Ground state of a quantum graph with two independent loops and five Dirichlet ends

The wires are AB, BC, CD, CF, DE, DF, EG, EH, FI, HJ, IK, IL, KL, KM, AO, AO, BO, HO, LO of length 1. On each, the Hamiltonian is −d²/dx². At an end marked O, ψ = 0. At the vertices A to M, ψ is continuous and its outgoing slopes add up to zero. Bound the lowest level λ₁.

Bounds are rounded outwards (lower ones down, upper ones up), and the tabulated energies are rounded up. Gaps come from the printed bounds.

The total length is 19, and cutting EG, HJ or KM would isolate a part from O, so rearrangement onto an interval with one free end gives λ₁ ≥ π²/1444 ≥ 0.00683.

The torsion function w solves −w″ = 1. Its vertex values, named after the vertices, obey Σ(own − neighbour's)/ℓ = Σℓ/2, summed over a vertex's wires, of lengths ℓ:

6A − 2B = 3
−2A + 6B − 2C = 3
−2B + 6C − 2D − 2F = 3
−2C + 6D − 2E − 2F = 3
−2D + 6E − 2G − 2H = 3
−2C − 2D + 6F − 2I = 3
−2E + 2G = 1
−2E + 6H − 2J = 3
−2F + 6I − 2K − 2L = 3
−2H + 2J = 1
−2I + 6K − 2L − 2M = 3
−2I − 2K + 6L = 3
−2K + 2M = 1

So (A, B, C, D, E, F, G, H, I, J, K, L, M) = (457, 942, 1940, 2217, 2050, 2232, 2193, 1311, 2110, 1454, 2117, 1552, 2260)/286.

wire | ℓ | w, with x from the first end | maximum | ∫w | ∫w²
AB | 1 | 457/286 + 314x/143 − x²/2 | 3.294 at B | 2.529 | 6.64
BC | 1 | 471/143 + 1141x/286 − x²/2 | 6.783 at C | 5.122 | 27.25
CD | 1 | 970/143 + 210x/143 − x²/2 | 7.752 at D | 7.351 | 54.11
CF | 1 | 970/143 + 435x/286 − x²/2 | 7.804 at F | 7.377 | 54.51
DE | 1 | 2217/286 − 12x/143 − x²/2 | 7.752 at D | 7.543 | 56.93
DF | 1 | 2217/286 + 79x/143 − x²/2 | 7.904 at x = 79/143 | 7.861 | 61.80
EG | 1 | 1025/143 + x − x²/2 | 7.668 at G | 7.501 | 56.29
EH | 1 | 1025/143 − 298x/143 − x²/2 | 7.168 at E | 5.959 | 36.07
FI | 1 | 1116/143 + 21x/286 − x²/2 | 7.807 at x = 21/286 | 7.674 | 58.91
HJ | 1 | 1311/286 + x − x²/2 | 5.084 at J | 4.917 | 24.20
IK | 1 | 1055/143 + 75x/143 − x²/2 | 7.515 at x = 75/143 | 7.473 | 55.85
IL | 1 | 1055/143 − 415x/286 − x²/2 | 7.378 at I | 6.485 | 42.38
KL | 1 | 2117/286 − 211x/143 − x²/2 | 7.402 at K | 6.498 | 42.55
KM | 1 | 2117/286 + x − x²/2 | 7.902 at M | 7.735 | 59.86
AO | 1 | 457/286 − 157x/143 − x²/2 | 1.598 at A | 0.882 | 0.99
AO | 1 | 457/286 − 157x/143 − x²/2 | 1.598 at A | 0.882 | 0.99
BO | 1 | 471/143 − 799x/286 − x²/2 | 3.294 at B | 1.730 | 3.90
HO | 1 | 1311/286 − 584x/143 − x²/2 | 4.584 at H | 2.375 | 7.39
LO | 1 | 776/143 − 1409x/286 − x²/2 | 5.427 at L | 2.797 | 10.28

For a positive function, the least value of −w″/w is a lower bound (Barta), so λ₁ ≥ 1/max w ≥ 0.1265. As a trial state, w gives λ₁ ≤ ∫w/∫w² ≈ 100.7/660.9, at most 0.1524.

Grounding one more vertex (ψ = 0 there) gives a lowest level of at most λ₂. The new torsion function peaks at 7.738 for A, 7.108 for B, 5.413 for C, 5.218 for D, 6.409 for E, 4 for F, 7.061 for G, 296/41 for H, 5.550 for I, 7.571 for J, 6.291 for K, 6.432 for L and 6.852 for M. With F grounded it has A = 79/82, B = 57/41, C = 70/41, D = 183/82, E = 143/41, G = 327/82, H = 225/82, I = 5/2, J = 133/41, K = 7/2, L = 5/2, M = 4 and peaks at M, so Barta gives λ₂ ≥ 0.250.

With more digits, the energy of w is 100.693/660.901 ≈ 0.15236, and its variance is 19/660.901 − 0.15236² ≈ 0.00554. Temple's bound is 0.15236 − 0.00554/(0.25 − 0.15236), so λ₁ ≥ 0.0956, no better than Barta's 0.1265. Each further step solves −v″ = w and replaces w by v. The table gives its energy and variance, and Temple's bound both with λ₂ ≥ 0.25 and with λ₂ ≥ 0.341, which an exact count of levels proves.

step | upper | variance | lower, with 0.25 | with 0.341 | smaller gap/upper | time so far
1 | 0.1524 | 0.00554 | 0.0956 | 0.1230 | 19% | <1 ms
2 | 0.149615 | 4.35×10⁻⁵ | 0.14918 | 0.14938 | 0.16% | 3 ms
3 | 0.149547 | 2.24×10⁻⁶ | 0.149524 | 0.149535 | 0.0080% | 6 ms
4 | 0.14953881 | 3.6×10⁻⁷ | 0.1495352 | 0.1495369 | 0.0013% | 8 ms